Two-electron density-matrix bounds for chlorobenzene (C₆H₅Cl), (12e, 12o)

The model geometry is planar C2v, with these bond lengths in Å: C1–Cl 1.73; C1–C2, C1–C6 1.39; C2–C3, C5–C6 1.38; C3–C4, C4–C5 1.38; C2–H1, C6–H5 1.08; C3–H2, C5–H4 1.08; C4–H3 1.08. Angles: C6–C1–C2 121°, C3–C2–C1 119°, H1–C2–C1 120°, H2–C3–C2 119°. H is the Coulomb Hamiltonian of 12 electrons in the 12 natural orbitals of a ¹A₁ CASSCF/6-31G solution, with 23 inner orbitals (13 a₁, 2 b₁, 8 b₂) kept full. This finite model is defined by its integrals in double precision, and its lower bounds say nothing about the continuum.

Orbitals (C2v labels; main atomic weights):
1 (a₁): σ(C2–C3, C5–C6); C3/C5 2p 34%, C2/C6 2p 31%, C3/C5 2s 8%
2 (b₂): σ(C2–C3, C5–C6); C3/C5 2p 38%, C2/C6 2p 37%
3 (a₁): σ(C4–H3); H3 1s 39%, C4 2p 34%
4 (b₁): π(C–C); C2/C4/C6 2p 50%, C3/C5 2p 35%
5 (a₂): π(C2–C3, C5–C6); C2/C6 2p 51%, C3/C5 2p 49%
6 (b₁): π(C–C); C1 2p 34%, C4 2p 33%, C2/C6 2p 16%
7 (b₁): π*(C–C); C1/C4 2p 66%, C2/C6 2p 18%
8 (a₂): π*(C2–C3, C5–C6); C3/C5 2p 51%, C2/C6 2p 49%
9 (b₁): π*(C–C); C3/C5 2p 35%, C2/C6 2p 33%, C4 2p 17%
10 (a₁): σ*(C4–H3); H3 1s 46%, C4 2p 19%, C4 2s 13%
11 (b₂): σ*(C2–C3, C5–C6); C2/C3/C5/C6 2p 54%, C2/C3/C5/C6 2s 45%
12 (a₁): σ*(C–C, C–H); C3/C5 2p 27%, C2/C6 2p 21%, C3/C5 2s 15%

The determinant Φ with occupations |222222000000⟩ lies at −689.4961 hartree. E is H's lowest singlet eigenvalue, in millihartree (mEh) from there, and −E will be called the correlation energy. How closely does each positivity condition bound E, and what does it forbid?

Energy bounds are rounded outwards (lower ones down, upper ones up). The gaps and percentages that follow come from the printed numbers, and are rounded down where marked ≥.

⟨H⟩ is linear in the one- and two-electron density matrices (the moments), so its minimum under conditions that every state obeys is a lower bound, here certified in interval arithmetic. The minimizing moments are called the optimum. With annihilators a, occupations n = a†a and their total N, ⟨B†B⟩ ≥ 0 for any linear combination B of monomials aa (D), a†a† (Q) or a†a (G). For aaa (T1) or a†aa (T2), the three-electron terms cancel in ⟨B†B + BB†⟩ ≥ 0. The moments are spin-invariant, and obey the sum rules ⟨X(N − 12)⟩ = ⟨XS_z⟩ = 0 for X = 1 or a†a. So the 12 electrons form 21 singlet and 45 triplet pairs, as do the 12 holes. The 1,446 distinct moments fill blocks of these sizes.
operators | A₁ | A₂ | B₁ | B₂
D, Q, spin 0 | 26 | 16 | 20 | 16
D, Q, spin 1 | 14 | 16 | 20 | 16
G, spin 0 | 40 | 32 | 40 | 32
G, spin 1 | 40 | 32 | 40 | 32
T1, spin 1/2 | 148 | 138 | 148 | 138
T1, spin 3/2 | 52 | 58 | 52 | 58
T2, spin 1/2 | 448 | 416 | 448 | 416
T2, spin 3/2 | 200 | 196 | 200 | 196

H couples Φ by V = 104 mEh to a function with occupations |222211110000⟩ that lies Δ = 706 above it, so those two alone reach about Δ/2 − √(V² + Δ²/4) = −15. Full CI (57,008 ¹A₁ functions) gives a state Ψ with the leading weights |222222000000⟩ 0.864, |222211110000⟩ 0.027, |222220200000⟩ 0.024, |222202020000⟩ 0.015, |222121101000⟩ 0.012, |222112011000⟩ 0.010 and occupations 1.983, 1.983, 1.980, 1.959, 1.911, 1.898, 0.103, 0.090, 0.039, 0.020, 0.017, 0.016. Ψ proves E ≤ −146.141 and is numerically exact, so a lower bound's gap to that is its own slack. Among cheaper upper bounds, CISD (193 functions) gives −132.1, CISDT (1,523 functions) gives −133.9 and CISDTQ (7,174 functions) gives −145.54.

In the ladder, Pauli caps each spin orbital at one electron. An eigenvalue is the least value of a condition's mean square over B with coefficients of norm 1, and the last column has those below −10⁻⁵ of the next two conditions, at each optimum.
conditions | E ≥ | gap | gap over −E | seconds | eigenvalues
D | −10505 | 10358.859 | 7088% | 1.3 | Q −5.0, G −30
D+Pauli | −6848 | 6701.859 | 4586% | 1.4 | Q −1.0, G −9.4
DQ | −3199 | 3052.859 | 2089% | 1.0 | G −4.6, T1 −0.50
DG | −181.4 | 35.259 | 24% | 1.6 | Q −0.045, T1 −0.047
DQG | −176.0 | 29.859 | 20% | 1.4 | T1 −0.015, T2 −0.024
DQG+T1 | −156.09 | 9.949 | 6.8% | 4.1 | T2 −0.0050
DQG+T2 | −147.497 | 1.356 | 0.93% | 43 | –
DQG+T1+T2 | −147.497 | 1.356 | 0.93% | 46 | –

D alone lets orbital 2 [σ(C2–C3, C5–C6)] hold 5.97 electrons, and Pauli closes 35% of the D gap.

The D+Pauli optimum violates Q, for example on orbitals 1 [σ(C2–C3, C5–C6)] and 3 [σ(C4–H3)]. For B = a†₁↑a†₃↑, B†B = (1−n₁↑)(1−n₃↑) = 1 − n₁↑ − n₃↑ + n₁↑n₃↑ has the rounded mean 0.000 in Ψ, but −0.970 in that optimum. In all, Q closes 54% of the D+Pauli gap. Imposing this inequality alone gives E ≥ −6759, or 2.4% of the gain from Q. All of Q on these 2 orbitals gives E ≥ −6393, or 12% of that gain.

The DQ optimum violates G, for example on orbitals 8 [π*(C2–C3, C5–C6)] and 11 [σ*(C2–C3, C5–C6)]. For B = a†₈↑a₁₁↑, B†B = (1−n₈↑)n₁₁↑ = n₁₁↑ − n₈↑n₁₁↑ has the mean 0.008 in Ψ, but −0.729 in that optimum. In all, G closes 99.0% of the DQ gap. Imposing this inequality alone gains next to nothing. All of G on these 2 orbitals gains next to nothing.

The DG optimum violates Q, for example on orbitals 1 [σ(C2–C3, C5–C6)], 6 [π(C–C)] and 7 [π*(C–C)]. Take B₁ = a†₇↑a†₇↓, B₂ = a†₆↑a†₆↓ and B₃ = a†₁↑a†₁↓.
rounded mean of | Ψ | DG
B₁†B₁ = (1−n₇↑)(1−n₇↓) = 1 − n₇↑ − n₇↓ + n₇↑n₇↓ | 0.926 | 0.928
B₂†B₂ = (1−n₆↑)(1−n₆↓) = 1 − n₆↑ − n₆↓ + n₆↑n₆↓ | 0.029 | 0.027
B₃†B₃ = (1−n₁↑)(1−n₁↓) = 1 − n₁↑ − n₁↓ + n₁↑n₁↓ | 0.002 | 0.003
B₁†B₂ = a₇↓a₇↑a†₆↑a†₆↓ = a†₆↑a†₆↓a₇↓a₇↑ | −0.156 | −0.148
B₁†B₃ = a₇↓a₇↑a†₁↑a†₁↓ = a†₁↑a†₁↓a₇↓a₇↑ | −0.007 | −0.073
B₂†B₃ = a₆↓a₆↑a†₁↑a†₁↓ = a†₁↑a†₁↓a₆↓a₆↑ | 0.002 | −0.003
For B = B₁ + 3B₂ + 4B₃, the last column gives ⟨B†B⟩ = 0.928 + 9×0.027 + 16×0.003 − 6×0.148 − 8×0.073 − 24×0.003 = −0.325, against 0.275 in Ψ. In all, Q closes 15% of the DG gap. Imposing this 3×3 block alone gains next to nothing. All of Q on these 3 orbitals gains next to nothing.

The DQG optimum violates T1, for example on orbitals 4 [π(C–C)], 5 [π(C2–C3, C5–C6)], 6 [π(C–C)], 7 [π*(C–C)], 8 [π*(C2–C3, C5–C6)] and 9 [π*(C–C)]. Take B₁ = a₆↑a₅↑a₄↑, B₂ = a₉↑a₈↑a₆↑ and B₃ = a₈↑a₇↑a₄↑ (braces are anticommutators).
rounded mean of | Ψ | DQG
{B₁†, B₁} = n₄↑n₅↑n₆↑ + (1−n₄↑)(1−n₅↑)(1−n₆↑) = 1 − n₄↑ − n₅↑ − n₆↑ + n₄↑n₅↑ + n₄↑n₆↑ + n₅↑n₆↑ | 0.894 | 0.908
{B₂†, B₂} = n₆↑n₈↑n₉↑ + (1−n₆↑)(1−n₈↑)(1−n₉↑) | 0.029 | 0.020
{B₃†, B₃} = n₄↑n₇↑n₈↑ + (1−n₄↑)(1−n₇↑)(1−n₈↑) | 0.013 | 0.008
{B₁†, B₂} = [n₆↑ + (1−n₆↑)]a†₄↑a†₅↑a₉↑a₈↑ = a†₄↑a†₅↑a₉↑a₈↑ | 0.016 | 0.009
{B₁†, B₃} = [n₄↑ + (1−n₄↑)]a†₅↑a†₆↑a₈↑a₇↑ = a†₅↑a†₆↑a₈↑a₇↑ | −0.072 | −0.093
{B₂†, B₃} = −[n₈↑ + (1−n₈↑)]a†₆↑a†₉↑a₇↑a₄↑ = −a†₆↑a†₉↑a₇↑a₄↑ | −0.011 | −0.012
For B = B₁ + 3B₂ + 7B₃, the last column gives ⟨B†B + BB†⟩ = 0.908 + 9×0.020 + 49×0.008 + 6×0.009 − 14×0.093 − 42×0.012 = −0.272, against 0.418 in Ψ. In all, T1 closes 67% of the DQG gap. Imposing this 3×3 block alone gives E ≥ −175.7, or 1.5% of the gain from T1. All of T1 on these 6 orbitals gives E ≥ −169.8, or 31% of that gain.

The DQG optimum violates T2, for example on orbitals 4 [π(C–C)], 5 [π(C2–C3, C5–C6)] and 7 [π*(C–C)]. Take B₁ = a†₄↓a₇↑a₅↑ and B₂ = a†₅↓a₇↑a₄↑.
rounded mean of | Ψ | DQG
{B₁†, B₁} = (1−n₄↓)n₅↑n₇↑ + n₄↓(1−n₅↑)(1−n₇↑) = n₄↓ − n₄↓n₅↑ − n₄↓n₇↑ + n₅↑n₇↑ | 0.026 | 0.025
{B₂†, B₂} = n₄↑(1−n₅↓)n₇↑ + (1−n₄↑)n₅↓(1−n₇↑) | 0.010 | −0.001
{B₁†, B₂} = −[n₇↑ + (1−n₇↑)]a†₅↑a†₅↓a₄↓a₄↑ = −a†₅↑a†₅↓a₄↓a₄↑ | −0.007 | −0.013
The last column's −0.001 for B₂ is already impossible, and the cross term makes it worse. For B = B₁ + 2B₂, ⟨B†B + BB†⟩ = 0.025 − 4×0.001 − 4×0.013 = −0.031, against 0.038 in Ψ. In all, T2 closes 95% of the DQG gap. Imposing this 2×2 block alone gives E ≥ −175.8, or 0.7% of the gain from T2. All of T2 on these 3 orbitals gives E ≥ −175.7, or 1.1% of that gain.

T2 closes 86% of the DQG+T1 gap. Its eigenvalue −0.0050 at that optimum belongs to B = 0.37 n₁₀↑a₃↑ + 0.36 n₁₀↓a₃↑ − 0.30 n₃↓a₃↑ + 0.23 a†₁↓a₃↓a₃↑ − 0.22 a†₁₀↑a₁₂↑a₃↑ + …

The optima's moments, here and above, are uncertified. In this selection, n with no arrow counts both spins, and S is an orbital's spin.
rounded mean of | Ψ | DQG+T1+T2 | DQG+T1 | DQG | DQ
n₁ | 1.983 | 1.983 | 1.981 | 1.979 | 1.000
n₂ | 1.983 | 1.982 | 1.980 | 1.979 | 1.000
n₃ | 1.980 | 1.980 | 1.974 | 1.976 | 1.000
n₄ | 1.959 | 1.958 | 1.958 | 1.949 | 1.000
n₅ | 1.911 | 1.908 | 1.903 | 1.898 | 1.000
n₆ | 1.898 | 1.896 | 1.894 | 1.883 | 1.000
n₇ | 0.103 | 0.106 | 0.113 | 0.118 | 1.000
n₈ | 0.090 | 0.093 | 0.102 | 0.104 | 1.000
n₉ | 0.039 | 0.040 | 0.039 | 0.049 | 1.000
n₁₀ | 0.020 | 0.020 | 0.022 | 0.024 | 1.000
n₁₁ | 0.017 | 0.018 | 0.018 | 0.022 | 1.000
n₁₂ | 0.016 | 0.017 | 0.017 | 0.020 | 1.000
a†₇↑a†₇↓a₆↓a₆↑ | −0.156 | −0.156 | −0.152 | −0.152 | −0.449
a†₈↑a†₈↓a₅↓a₅↑ | −0.123 | −0.123 | −0.125 | −0.116 | 0.024
a†₁₀↑a†₁₀↓a₃↓a₃↑ | −0.067 | −0.067 | −0.075 | −0.084 | −0.097
S₅·S₇ | −0.020 | −0.021 | −0.024 | −0.029 | 0.154
S₇·S₉ | −0.009 | −0.009 | −0.009 | −0.009 | 0.381

So −147.497 ≤ E ≤ −146.141. CISD provably holds at least 132.1/176.0 ≥ 75.0% of the correlation energy by DQG, and 132.1/147.497 ≥ 89.5% by DQG+T1+T2.